Is the CCSD density matrix that of any state? HGeAs with As–Ge–H at 90°, (8e, 8o)

The model geometry is linear, with these bond lengths in Å: Ge–As 2.09; Ge–H 1.53. From there the angle As–Ge–H is set to 90°. H is the Coulomb Hamiltonian of 8 electrons in the 8 natural orbitals of a ¹A′ CASSCF/cc-pVDZ solution, with 29 inner orbitals (21 a′, 8 a″) kept full. This finite model is defined by its integrals in double precision, and its lower bounds say nothing about the continuum.

Orbitals (Cs labels; main atomic weights):
1 (a′): σ(Ge–As); As 4p 44%, Ge 4s 38%
2 (a′): σ(Ge–As, Ge–H); Ge 4p 39%, H 1s 38%
3 (a″): π(Ge–As); As 4p 63%, Ge 4p 36%
4 (a′): in-plane π(Ge–As); Ge 4p 43%, As 4p 29%
5 (a′): mixed; As 4p 61%, Ge 4p 18%
6 (a″): π*(Ge–As); Ge 4p 63%, As 4p 36%
7 (a′): σ*(Ge–As, Ge–H); Ge 4p 55%, H 1s 19%
8 (a′): σ*(Ge–As, Ge–H); Ge 4p 31%, Ge 4s 21%, H 1s 19%

The determinant Φ with occupations |22220000⟩ lies at −4310.0040 hartree. E is H's lowest singlet eigenvalue, in millihartree (mEh) from there, and −E will be called the correlation energy. Which positivity conditions do the CCSD moments break, and does that take the CCSD energy below E?

Energy bounds are rounded outwards (lower ones down, upper ones up), and the Hartree–Fock, MP2, CCSD and CCSD(T) energies towards E. The bounds' gaps, and the percentages that follow, come from the printed numbers.

⟨H⟩ is linear in the one- and two-electron density matrices (the moments), so its minimum under conditions that every state obeys is a lower bound, here certified in interval arithmetic. The minimizing moments are called the optimum. With annihilators a, occupations n = a†a and their total N, ⟨B†B⟩ ≥ 0 for any linear combination B of monomials aa (D), a†a† (Q) or a†a (G). For aaa (T1) or a†aa (T2), the three-electron terms cancel in ⟨B†B + BB†⟩ ≥ 0. The moments are spin-invariant, and obey the sum rules ⟨X(N − 8)⟩ = ⟨XS_z⟩ = 0 for X = 1 or a†a.

Full CI (924 ¹A′ functions) gives a state Ψ with the leading weights |22220000⟩ 0.866, |22202000⟩ 0.034, |22111100⟩ 0.027, |22020200⟩ 0.018, |20222000⟩ 0.0044, |21211010⟩ 0.0041. Ψ proves E ≤ −96.491 and is numerically exact, so a lower bound's gap to that is its own slack. MP2, CCSD (iterated from the CISD amplitudes) and CCSD(T) are floating-point values for the same H, on the restricted Hartree–Fock solution that Φ relaxes to. Its HOMO–LUMO gap is 0.33 hartree. In mEh from Φ, it lies at −7.973, MP2 at −68.466, CCSD at −92.421 and CCSD(T) at −95.468.

The CCSD moments are symmetrized matrix elements between its left (Λ) and right states. They obey the sum rules and give its energy, but since the two states differ, squares need not be positive. Like the optima, they are uncertified. In this selection, n with no arrow counts both spins, and S is an orbital's spin.
rounded mean of | Ψ | CCSD | DQG+T1+T2 | DQG
n₁ | 1.984 | 1.985 | 1.983 | 1.973
n₂ | 1.953 | 1.957 | 1.951 | 1.941
n₃ | 1.911 | 1.925 | 1.906 | 1.880
n₄ | 1.868 | 1.894 | 1.865 | 1.847
n₅ | 0.140 | 0.113 | 0.144 | 0.172
n₆ | 0.093 | 0.078 | 0.097 | 0.113
n₇ | 0.028 | 0.025 | 0.029 | 0.040
n₈ | 0.024 | 0.023 | 0.025 | 0.033
a†₅↑a†₅↓a₄↓a₄↑ | −0.183 | −0.161 | −0.184 | −0.194
a†₆↑a†₆↓a₃↓a₃↑ | −0.142 | −0.129 | −0.145 | −0.157
a†₅↑a†₅↓a₂↓a₂↑ | −0.065 | −0.062 | −0.066 | −0.067
S₃·S₄ | −0.017 | −0.016 | −0.019 | −0.025
S₅·S₆ | −0.017 | −0.016 | −0.019 | −0.030

An eigenvalue is the least value of a condition's mean square over B with coefficients of norm 1. For the CCSD moments:
condition | eigenvalue | its operator B
D | −0.00054 | 0.74 a₆↓a₆↑ − 0.55 a₅↓a₅↑ − 0.20 a₇↓a₅↑ + 0.20 a₇↑a₅↓ + 0.16 a₈↓a₅↑ + …
Q | −0.00061 | 0.81 a†₃↑a†₃↓ − 0.57 a†₄↑a†₄↓ + …
G | −0.00082 | 0.48 a†₃↑a₆↑ + 0.48 a†₃↓a₆↓ − 0.44 a†₄↑a₅↑ − 0.44 a†₄↓a₅↓ − 0.14 a†₄↑a₇↑ + …
T1 | −0.00010 | 0.41 a₇↑a₄↓a₄↑ − 0.40 a₇↑a₄↑a₂↓ + 0.37 a₇↑a₄↓a₂↑ − 0.27 a₇↑a₂↓a₂↑ − 0.27 a₈↑a₄↓a₄↑ + …
T2 | −0.0012 | 0.36 n₅↑a₄↑ − 0.26 a†₃↑a₆↑a₄↑ − 0.21 n₅↓a₅↑ + 0.19 n₅↓a₄↑ + 0.19 n₇↑a₄↑ + …

CCSD violates D, for example on orbitals 3 [π(Ge–As)], 4 [in-plane π(Ge–As)], 5 [mixed] and 6 [π*(Ge–As)]. Take B₁ = a₄↑a₃↑ and B₂ = a₆↑a₅↑.
rounded mean of | Ψ | CCSD
B₁†B₁ = n₃↑n₄↑ | 0.89564 | 0.91093
B₂†B₂ = n₅↑n₆↑ | 0.00630 | 0.00146
B₁†B₂ = a†₃↑a†₄↑a₆↑a₅↑ | 0.03663 | 0.03702
In the last column the cross term's size exceeds the Cauchy–Schwarz limit √(0.91093×0.00146) = 0.03647. For B = B₁ − 23B₂, ⟨B†B⟩ = 0.91093 + 529×0.00146 − 46×0.03702 = −0.01965, against 2.54336 in Ψ.

CCSD violates Q, for example on orbitals 3 [π(Ge–As)], 4 [in-plane π(Ge–As)], 5 [mixed], 6 [π*(Ge–As)] and 8 [σ*(Ge–As, Ge–H)]. Take B₁ = a†₆↑a†₈↑, B₂ = a†₅↑a†₆↑ and B₃ = a†₃↑a†₄↑.
rounded mean of | Ψ | CCSD
B₁†B₁ = (1−n₆↑)(1−n₈↑) = 1 − n₆↑ − n₈↑ + n₆↑n₈↑ | 0.94282 | 0.95037
B₂†B₂ = (1−n₅↑)(1−n₆↑) = 1 − n₅↑ − n₆↑ + n₅↑n₆↑ | 0.89003 | 0.90581
B₃†B₃ = (1−n₃↑)(1−n₄↑) = 1 − n₃↑ − n₄↑ + n₃↑n₄↑ | 0.00611 | 0.00151
B₁†B₂ = (1 − n₆↑)a†₅↑a₈↑ | 0.00045 | 0.00056
B₁†B₃ = a₈↑a₆↑a†₃↑a†₄↑ = a†₃↑a†₄↑a₈↑a₆↑ | 0.01038 | 0.01098
B₂†B₃ = a₆↑a₅↑a†₃↑a†₄↑ = a†₃↑a†₄↑a₆↑a₅↑ | 0.03663 | 0.03702
For B = B₁ + 3B₂ − 64B₃, the last column gives ⟨B†B⟩ = 0.95037 + 9×0.90581 + 4096×0.00151 + 6×0.00056 − 128×0.01098 − 384×0.03702 = −0.33014, against 18.58779 in Ψ.

CCSD violates G, for example on orbitals 3 [π(Ge–As)], 4 [in-plane π(Ge–As)], 5 [mixed] and 6 [π*(Ge–As)]. Take B₁ = a†₆↑a₄↓, B₂ = a†₅↑a₃↓ and B₃ = a†₃↑a₅↓.
rounded mean of | Ψ | CCSD
B₁†B₁ = n₄↓(1−n₆↑) = n₄↓ − n₄↓n₆↑ | 0.90405 | 0.91979
B₂†B₂ = n₃↓(1−n₅↑) = n₃↓ − n₃↓n₅↑ | 0.90096 | 0.91666
B₃†B₃ = (1−n₃↑)n₅↓ = n₅↓ − n₃↑n₅↓ | 0.01539 | 0.01093
B₁†B₂ = a†₄↓a₆↑a†₅↑a₃↓ = −a†₄↓a†₅↑a₆↑a₃↓ | 0.00798 | 0.00892
B₁†B₃ = a†₄↓a₆↑a†₃↑a₅↓ = a†₃↑a†₄↓a₆↑a₅↓ | 0.09493 | 0.09089
B₂†B₃ = a†₃↓a₅↑a†₃↑a₅↓ = −a†₃↑a†₃↓a₅↓a₅↑ | 0.03842 | 0.04395
For B = 2B₁ + B₂ − 20B₃, the last column gives ⟨B†B⟩ = 4×0.91979 + 0.91666 + 400×0.01093 + 4×0.00892 − 80×0.09089 − 40×0.04395 = −0.02570, against 1.57388 in Ψ.

The lower bounds L are:
conditions | L | gap over −E | seconds
DQ | −541.222 | 461% | 0.2
DQG | −116.658 | 21% | 0.3
DQG+T1 | −104.123 | 7.9% | 0.6
DQG+T1+T2 | −97.467 | 1.0% | 4.7
Each comes with an identity ⟨H⟩ − L = a sum of squares, which holds for any moments that obey the sum rules. Split by condition, the certificates found give, in mEh:
certificate | moments | D | Q | G | T1 | T2 | rounding | ⟨H⟩ − L
DQ | Ψ | 209.676 | 235.054 | – | – | – | 0.001 | 444.731
DQ | CCSD | 211.642 | 237.159 | – | – | – | 0.000 | 448.801
DQG | Ψ | 3.185 | 3.019 | 13.962 | – | – | 0.001 | 20.167
DQG | CCSD | 3.276 | 3.324 | 17.638 | – | – | −0.001 | 24.237
DQG+T1 | Ψ | 0.306 | 0.223 | 2.718 | 4.385 | – | 0.000 | 7.632
DQG+T1 | CCSD | 0.267 | 0.417 | 6.222 | 4.796 | – | 0.000 | 11.702
DQG+T1+T2 | Ψ | 0.007 | 0.039 | 0.251 | 0.000 | 0.678 | 0.001 | 0.976
DQG+T1+T2 | CCSD | 0.025 | 0.208 | 1.428 | 0.000 | 3.385 | 0.000 | 5.046

CCSD is at least 4.070 mEh above E (about 4.2% of −E), although no state has its moments. CCSD(T) is at least 1.023 mEh above E (about 1.1% of −E). MP2 is at least 28.025 mEh above E (about 29% of −E).